A waveguide of width 3 with two bulges

x | 0 | 2 | 4 | 5 | 9 | 13 | 16 | 17 | 23
ceiling | 3 | 6 | 5 | 3 | 3 | 1 | 1 | −1 | −3
floor | 0 | 1 | 0 | −2 | −3 | −4 | −5 | −4 | −6

Two hard walls run straight between these heights, and level beyond them. Bound the eigenvalues λₙ of −∇² below the continuum.

Bounds are rounded outwards (lower ones down, upper ones up), and all levels with the potential V are rounded down. Gaps and percentages come from the printed numbers.

The continuum's edge is π²/9 = 1.096623. A cross-section of width w costs at least V = π²/w², so the lowest level of −f″ + Vf is a lower bound. Trial states f(x) times the local transverse ground state instead see W = V + (π²(a² + ab + b²)/3 + (a − b)²/4)/w², where a and b are the floor's and ceiling's slopes. So every level of −f″ + Wf is an upper bound (Born–Huang).

x | w | a, b | Ww²
0 to 2 | 3 to 5 | 1/2, 3/2 | 25π²/12 + 1/4 = 20.81
2 to 4 | 5 | −1/2, −1/2 | 5π²/4 = 12.34
4 to 5 | 5 | −2, −2 | 5π² = 49.35
5 to 9 | 5 to 6 | −1/4, 0 | 49π²/48 + 1/64 = 10.09
9 to 13 | 6 to 5 | −1/4, −1/2 | 55π²/48 + 1/64 = 11.32
13 to 16 | 5 to 6 | −1/3, 0 | 28π²/27 + 1/36 = 10.26
16 to 17 | 6 to 3 | 1, −2 | 2π² + 9/4 = 21.99
17 to 23 | 3 | −1/3, −1/3 | 10π²/9 = 10.97

At the energy edge − κ², the solution that decays on the left starts with f′/f = κ. By Sturm, a level lies lower exactly if f has a node or ends with f′/f < −κ. In unit steps, integrate with each step's least V at κ = 0.87, and with its largest W at κ = 0.81. The integration carries unrounded values.

to x | w there | least V | f′/f | largest W | f′/f
1 | 4 | 0.617 | 0.625 | 2.312 | 1.323
2 | 5 | 0.395 | 0.421 | 1.301 | 0.980
3 | 5 | 0.395 | 0.336 | 0.493 | 0.526
4 | 5 | 0.395 | 0.293 | 0.493 | 0.381
5 | 5 | 0.395 | 0.270 | 1.974 | 1.133
6 | 21/4 | 0.358 | 0.227 | 0.404 | 0.510
7 | 11/2 | 0.326 | 0.174 | 0.366 | 0.285
8 | 23/4 | 0.299 | 0.112 | 0.334 | 0.134
9 | 6 | 0.274 | 0.041 | 0.305 | −0.007
10 | 23/4 | 0.274 | −0.025 | 0.343 | −0.109
11 | 11/2 | 0.299 | −0.069 | 0.374 | −0.198
12 | 21/4 | 0.326 | −0.089 | 0.411 | −0.285
13 | 5 | 0.358 | −0.077 | 0.453 | −0.382
14 | 16/3 | 0.347 | −0.076 | 0.411 | −0.670
15 | 17/3 | 0.307 | −0.117 | 0.361 | −2.415
16 | 6 | 0.274 | −0.210 | 0.320 | node
17 | 3 | 0.274 | −0.352 | 2.443 | –
18 | 3 | 1.097 | 0.360 | 1.218 | –
19 | 3 | 1.097 | 0.752 | 1.218 | –
20 | 3 | 1.097 | 0.848 | 1.218 | –
21 | 3 | 1.097 | 0.866 | 1.218 | –
22 | 3 | 1.097 | 0.869 | 1.218 | –
23 | 3 | 1.097 | 0.870 | 1.218 | –

The first ends above −0.87 with no node, so no level is below 0.3397. The second has a node, so λ₁ ≤ 0.4406. These and finer steps give these levels, where with V only the first is a bound:

step | levels with V | with W
1 | 0.3455, 0.4553, 0.5783, 0.7625, 0.9815 | 0.4311, 0.6222, 0.9017, 1.09296
1/4 | 0.3570, 0.4733, 0.6003, 0.7945, 1.0180 | 0.4154, 0.5880, 0.8544, 1.0290
1/32 | 0.3606, 0.4793, 0.6082, 0.8060, 1.0309 | 0.4112, 0.5790, 0.8427, 1.0129

Cutting off a lead 1.5 widths down with a Robin wall of coefficient κ leaves a tail that costs at least its threshold minus κ². So λₙ is at least the smaller of that and the cut region's n-th level, which finite elements bound by Lehmann–Goerisch. The same functions, with tails that decay at the rate κ, give upper bounds. Binding is the edge minus the upper bound.

n | κ | lower | upper | binding/edge | gap/binding
1 | 0.8329 | 0.402706 | 0.402707 | 63.3% | 0.00014%
2 | 0.7377 | 0.552206 | 0.552208 | 49.6% | 0.00037%
3 | 0.575 | 0.765872 | 0.765882 | 30.2% | 0.0030%
4 | 0.4624 | 0.882669 | 0.882677 | 19.5% | 0.0037%

Neumann cuts at x = 0 and 23 leave level 5 at or above 1.110, so exactly four levels lie below the edge. Of the binding energies of the first four, in steps of 1/32, V gives 106%, 113%, 148% and 136%, and W gives 99%, 95%, 77% and 39%. The stepped V also has one spurious level.